Two electrons in a prolate quantum dot

Two electrons in a trap with frequencies 1.8, 1.8 and 1 have the relative Hamiltonian H = p² + ¼[3.24(x² + y²) + z²] + λ/r on ℝ³, in oscillator units, with λ = 14. E₁ ≤ E₂ ≤ … are its singlet levels that are even in z, with angular momentum 2 about that axis.

Bounds, including ρ, are rounded outwards (lower ones down, upper ones up). Gaps come from the printed numbers.

At λ = 0, the levels (i + ½) + 1.8(j + 1), with i even and j = 2, 4, …, begin with 5.9 at (0, 2), 7.9 at (2, 2), 9.5 at (0, 4), 9.9 at (4, 2), 11.5 at (2, 4), 11.9 at (6, 2), 13.1 at (0, 6), 13.5 at (4, 4), 13.9 at (8, 2) and 15.1 at (2, 6). The tangent 14/r ≥ 21/3.07 − 7r²/3.07³ takes 0.9677 off each squared trap frequency, leaving modes 0.1797 and 1.5074. So E₁ ≥ 11.452 from 6.8404 + 0.5 × 0.1797 + 3 × 1.5074 and E₂ ≥ 11.811 from 6.8404 + 2.5 × 0.1797 + 3 × 1.5074.

Trial functions are rᵏ Y(l, m = 2) exp(−0.325r²), with θ the angle from the z axis and |l| ≤ k ≤ D. H sends rᵏ to [l(l + 1) − k(k + 1)]rᵏ⁻² + λrᵏ⁻¹ + (1.3k + 1.95)rᵏ + (0.3875 − 0.56 cos²θ)rᵏ⁺², and between l = 2, 4 and 6, cos²θ has diagonal 1/7, 31/77, 5/11 and couplings √(4/147) and √(224/4719).

Levels rise with λ, and if Eₙ₊₁ ≥ ρ, a state with mean η < ρ and variance σ² proves Eₙ ≥ η − σ²/(ρ − η). So start from E₁₀ ≥ 15.1, and raise λ while the Ritz value of E₉ (D = 28) stays under that.
λ | Ritz values just below η | η − σ²/(ρ − η) | from here on
3.75 | 12.82, 13.05, 14.62, 14.78 | 14.9672 − (2.9×10⁻⁸)/(15.1 − 14.9672) | E₉ ≥ 14.967
4 | 11.41, 12.90, 13.13, 14.69 | 14.8840 − (1.6×10⁻⁹)/(14.967 − 14.8840) | E₈ ≥ 14.883
4.5 | 11.37, 11.63, 13.07, 13.28 | 14.8438 − (6.8×10⁻¹⁰)/(14.883 − 14.8438) | E₇ ≥ 14.843
9 | 11.27, 12.80, 13.52, 14.46 | 14.7438 − (1.1×10⁻⁹)/(14.843 − 14.7438) | E₆ ≥ 14.743
9.75 | 10.48, 11.54, 13.04, 13.81 | 14.6773 − (1.2×10⁻⁹)/(14.743 − 14.6773) | E₅ ≥ 14.677
11.75 | 11.26, 12.25, 13.65 | 14.5675 − (1.6×10⁻¹¹)/(14.677 − 14.5675) | E₄ ≥ 14.567

At λ = 14, take ρ = 14.567. On the lowest three Ritz vectors, each negative eigenvalue μ of H − ρ against (H − ρ)² gives one of Lehmann's lower bounds ρ + 1/μ, from E₃ down. E₁'s gap is relative to its Coulomb shift 6.18.
D | functions | E₃ | E₂ | E₁ | σ² for E₁ | gap | time
4 | 4 | [12.48, 15.98] | [11.06, 13.92] | ≤ 12.327 | 0.54 | – | 8 ms
6 | 9 | [12.96, 15.38] | [12.03, 13.29] | ≤ 12.135 | 0.20 | – | 9 ms
8 | 16 | [13.07, 14.68] | [12.07, 13.11] | ≤ 12.085 | 0.049 | – | 10 ms
12 | 36 | [13.92, 14.35] | [13.0471, 13.0546] | [12.07570, 12.07609] | 0.00077 | 0.0063% | 20 ms
16 | 64 | [14.3294, 14.3366] | [13.053697, 13.053741] | [12.0760061, 12.0760079] | 4.2×10⁻⁶ | 2.9×10⁻⁵% | 40 ms
24 | 144 | [14.33642869, 14.33642888] | [13.053736056, 13.053736058] | [12.076007579, 12.076007580] | 3.1×10⁻¹¹ | 1.6×10⁻⁸% | 0.098 s
Neither 7.9 nor 11.811 could have served as Temple's ρ for E₁. E₁'s trial state has weights 0.5027, 0.3912, 0.0927, 0.0122, 0.0011 in l = 2, 4, 6, 8, 10, and under 0.0001 in each other l.